Certified correlations of the spin-½ Heisenberg comb

Each cell n ∈ ℤ has spins aₙ and bₙ of length ½ (ħ = 1), and

H = Σₙ [aₙ·aₙ₊₁ + 0.5 aₙ·bₙ].

Bound the mean of O = bₙ·aₙ₊₁, averaged over n, in every ground state, and then other correlations.

Bounds, including those on probabilities, are rounded outwards (lower ones down, upper ones up). Widths and probabilities come from the printed bounds.

The spectrum of O runs from −0.75 to 0.25. A matrix-product state of bond dimension χ = 48 has energy at most U = −0.5796 per cell. A ground state of H is a trial state for H + tΣₙO, so if that operator's energy is at least L(t), then t⟨O⟩ ≥ L(t) − U.

For t = 0.25, that operator is the sum of the translates of

K = 0.5 a₁·a₂ + 0.5 a₂·a₃ + 0.5 a₂·b₂ + 0.25 b₂·a₃.

The cluster also holds b₁, which this operator leaves free but the sectors count. The sectors of K begin at −0.5625 for total spin ½, −0.5625 for 3/2 and 0.4375 for 5/2. So ⟨O⟩ ≥ (−0.5625 + 0.5796)/0.25 ≥ 0.068.

Averaged over translations, any state's density matrix on the consecutive sites b₁, a₂, b₂, a₃, b₃, a₄, b₄, a₅, b₅, a₆ (written b₁…a₆) has equal marginals on its first and last eight spins. Minimizing the energy over all such matrices, at round values of t picked with hindsight from the optimization below, gives:

t | L(t) | ⟨O⟩
−2 | −1.060 | ≤ 0.241
−1 | −0.819 | ≤ 0.240
−0.5 | −0.700 | ≤ 0.241
0.2 | −0.5429 | ≥ 0.183
0.5 | −0.511 | ≥ 0.137
1 | −0.787 | ≥ −0.208

With t optimized for each side, and shown rounded, the interval closes as follows. Each row rests on separate certificates, which are not printed. At infinite t, H drops out, which leaves a bound on O alone, such as an end of its spectrum. Widths are fractions of the operator's spectral range.

best cluster tried of each length, by L(0) | L(0) | best t (lower, upper) | ⟨O⟩ | width | time
a₁b₁a₂ | −0.809 | 0.763, −∞ | −0.266 to 0.25 | 52% | 0.1 s
a₁…b₂ | −0.809 | 0.763, −∞ | −0.266 to 0.25 | 52% | 0.04 s
a₁…a₃ | −0.62501 | 0.346, −∞ | 0.097 to 0.25 | 15% | 0.04 s
b₁…a₄ | −0.609 | 0.3707, −5.2 | 0.106 to 0.249 | 14% | 0.07 s
a₁…a₄ | −0.603 | 0.36, −4.9 | 0.140 to 0.249 | 11% | 0.08 s
a₁…b₄ | −0.603 | 0.365, −4.9 | 0.140 to 0.249 | 11% | 0.2 s
a₁…a₅ | −0.5895 | 0.368, −1.4 | 0.189 to 0.243 | 5.4% | 0.3 s
b₁…a₆ | −0.5860 | 0.34, −0.94 | 0.191 to 0.239 | 4.8% | 1 s

Without any U, b₁…a₆ allows −0.75 to 0.25; with U = −0.37499 (χ = 1), −0.257 to 0.25; with U = −0.559 (χ = 2), 0.136 to 0.249; with U = −0.5705 (χ = 4), 0.166 to 0.245; with U = −0.5785 (χ = 8), 0.188 to 0.240.

The same method bounds other means. The last two columns, from the density matrix that gives L(0) and from the trial state, are uncertified.

operator | spectral range | proved on b₁…a₆ | width | at L(0) | trial state
aₙ·aₙ₊₁ | 1 | −0.411 to −0.321 | 9.0% | −0.371 | −0.356
aₙ·bₙ | 1 | −0.516 to −0.338 | 18% | −0.430 | −0.447
bₙ·aₙ₊₁ | 1 | 0.191 to 0.239 | 4.8% | 0.220 | 0.215
bₙ·bₙ₊₁ | 1 | −0.404 to −0.269 | 14% | −0.357 | −0.340
bₙ·aₙ₊₂ | 1 | −0.257 to −0.108 | 15% | −0.185 | −0.159
aₙ·aₙ₊₂ | 1 | 0.118 to 0.212 | 9.4% | 0.173 | 0.146
bₙ·bₙ₊₂ | 1 | 0.109 to 0.237 | 13% | 0.199 | 0.170
bₙ·aₙ₊₃ | 1 | 0.073 to 0.213 | 14% | 0.164 | 0.109
aₙ·aₙ₊₃ | 1 | −0.233 to −0.069 | 16% | −0.157 | −0.096

These averages over n have consequences. The spins aₙ and aₙ₊₁ are entangled for at least some n, as −0.321 < −0.25, the limit for separable states, and form a singlet with mean probability 57.1 to 66.1%. The spins aₙ and bₙ are entangled for at least some n, as −0.338 < −0.25, and form a singlet with mean probability 58.8 to 76.6%. The spins bₙ and bₙ₊₁ are entangled for at least some n, as −0.269 < −0.25, and form a singlet with mean probability 51.9 to 65.4%.